Completing the square for He₂H₃⁶⁺ as a piece of the body-centred cubic lattice

Nuclei 1–5, of charges 1, 1, 2, 1, 2, are fixed at (0,0,1), (0,0,3), (1,1,0), (1,1,2) and (1,1,4), in units of 1.2/√3. An electron in ℝ³, at distances r₁, …, r₅ from them, has H = −½Δ − 1/r₁ − 1/r₂ − 2/r₃ − 1/r₄ − 2/r₅ in atomic units. We bound its ground energy E from below by an inequality that holds point by point.

Bounds are rounded outwards (lower ones down, upper ones up). Gaps, and the percentages of them closed, come from the printed numbers.

For any real vector field F, ‖∇ψ + Fψ‖² ≥ 0 shows that E is at least the infimum of W = V + ½div F − ½|F|², V being H's potential. With unit vectors uᵢ pointing away from the nuclei, div uᵢ = 2/rᵢ. So F = u₁ + u₂ + 2u₃ + u₄ + 2u₅ cancels V exactly, but reaches |F| = 7 far away and proves only E ≥ −24.5.

The point group C₂v makes the sites within {1,2} and {3,5} equivalent. The distances are
site | to 1 | to 2 | to 3 | to 4 | to 5
1 | 0 | 1.39 | 1.2 | 1.2 | 2.30
3 | 1.2 | 2.30 | 0 | 1.39 | 2.77
4 | 1.2 | 1.2 | 1.39 | 0 | 1.39

Keep those cusps but let F = Σ fᵢuᵢ weaken with tᵢ = rᵢ/(rᵢ + 1.2). Then V + ½div F = Σ [(fᵢ − Zᵢ)/rᵢ + ½uᵢ·∇fᵢ], Zᵢ being the charges. Tuning the coefficients, and then searching among round ones nearby, gives
f₁ = 1 − 2t₁ − 3t₁² + 2.5t₁t₂ + 2.5t₁t₃ + 0.5t₁t₄ − t₁t₅,
f₃ = 2 − 2t₃ − 5t₃² + 3t₃t₁ − t₃t₂ + 1.5t₃t₄ + 1.5t₃t₅,
f₄ = 1 − 3.5t₄ − 2.5t₄² + t₄(t₁+t₂) + 2.5t₄(t₃+t₅),
and the others by symmetry. Far away every t is 1, so Σ fᵢ = 2×0.5 + 2×0 + 2 = 3 and W = −4.5. At some nearer points, in floating point, with W from the two rounded columns before it:
point | all tᵢ | all fᵢ | V + ½div F | ½F² | W
centroid | 0.43 0.43 0.55 0.25 0.55 | 0.45 0.45 0.54 0.87 0.54 | −5.053 | 0.168 | −5.221
midway 1–4 | 0.33 0.49 0.49 0.33 0.60 | 0.67 0.29 0.76 0.74 0.42 | −5.095 | 0.069 | −5.164
midway 1–3 | 0.33 0.60 0.33 0.49 0.67 | 0.63 0.18 1.49 0.38 0.20 | −4.669 | 0.388 | −5.057
midway 1–2 | 0.37 0.37 0.59 0.45 0.59 | 0.60 0.60 0.45 0.57 0.45 | −4.534 | 0.592 | −5.126
midway 3–4 | 0.45 0.59 0.37 0.37 0.63 | 0.36 0.28 1.43 0.68 0.25 | −4.708 | 0.174 | −4.882
At a nucleus W stays finite, but can depend on the direction of approach: −5.03 ± 0.35 at 1, −4.40 ± 0.81 at 3 and −5.04 ± 0.28 at 4. The lowest value that a search finds is −5.511, at the distances 1.2, 2.3, 0.56, 1.5, 2.8 from the nuclei. Points prove nothing between them, so interval arithmetic covers space, up to symmetry, with about 60000 boxes, and proves W ≥ −5.52 in all of them and beyond. Hence E ≥ −5.52.

W is concave in the coefficients, so tuning them is a convex problem. The proved floors below come from unrounded coefficients, tuned with a penalty on their size and a margin far away to spare boxes; the last column is the optimum without those, on sample points and uncertified. If ten million boxes give no proof, the penalty is raised, and the table counts only the last try. Gaps are measured from the top of −5.245 ≤ E ≤ −5.231, which 14 Sturmian shells give in 1.0 s.
terms in fᵢ | coefficients | E ≥ | gap/(−E) | boxes | time | optimum
tᵢ | 3 | −7.85 | 50% | 3000 | 0.2 s | −7.82
up to tᵢ² | 6 | −6.67 | 28% | 30000 | 0.2 s | −6.62
up to tᵢ⁴ | 12 | −5.93 | 13% | 90000 | 0.4 s | −5.89
up to tᵢ², tᵢtⱼ | 16 | −5.4 | 3.2% | 500000 | 2.1 s | −5.38
up to tᵢ³, tᵢtⱼ | 19 | −5.308 | 1.5% | 6000000 | 18 s | −5.305
up to tᵢ⁴, tᵢtⱼ, tᵢ²tⱼ, tᵢtⱼ² | 42 | −5.291 | 1.1% | 3000000 | 10 s | −5.267

From the optimum −6.62, two more powers of tᵢ close 53% of the gap, and the products tᵢtⱼ instead close 89%. Leaving out one product and its symmetric partners lowers the optimum −5.38 to −5.47 for t₁t₂ (1.39 apart), −5.46 for t₁t₃ (1.2 apart), −5.44 for t₃t₄ (1.39 apart), −5.43 for t₁t₅ (2.30 apart) and −5.42 for t₁t₄ (1.2 apart), but widens the fourth row's optimal gap by under a fifth for t₃t₅ (2.77 apart).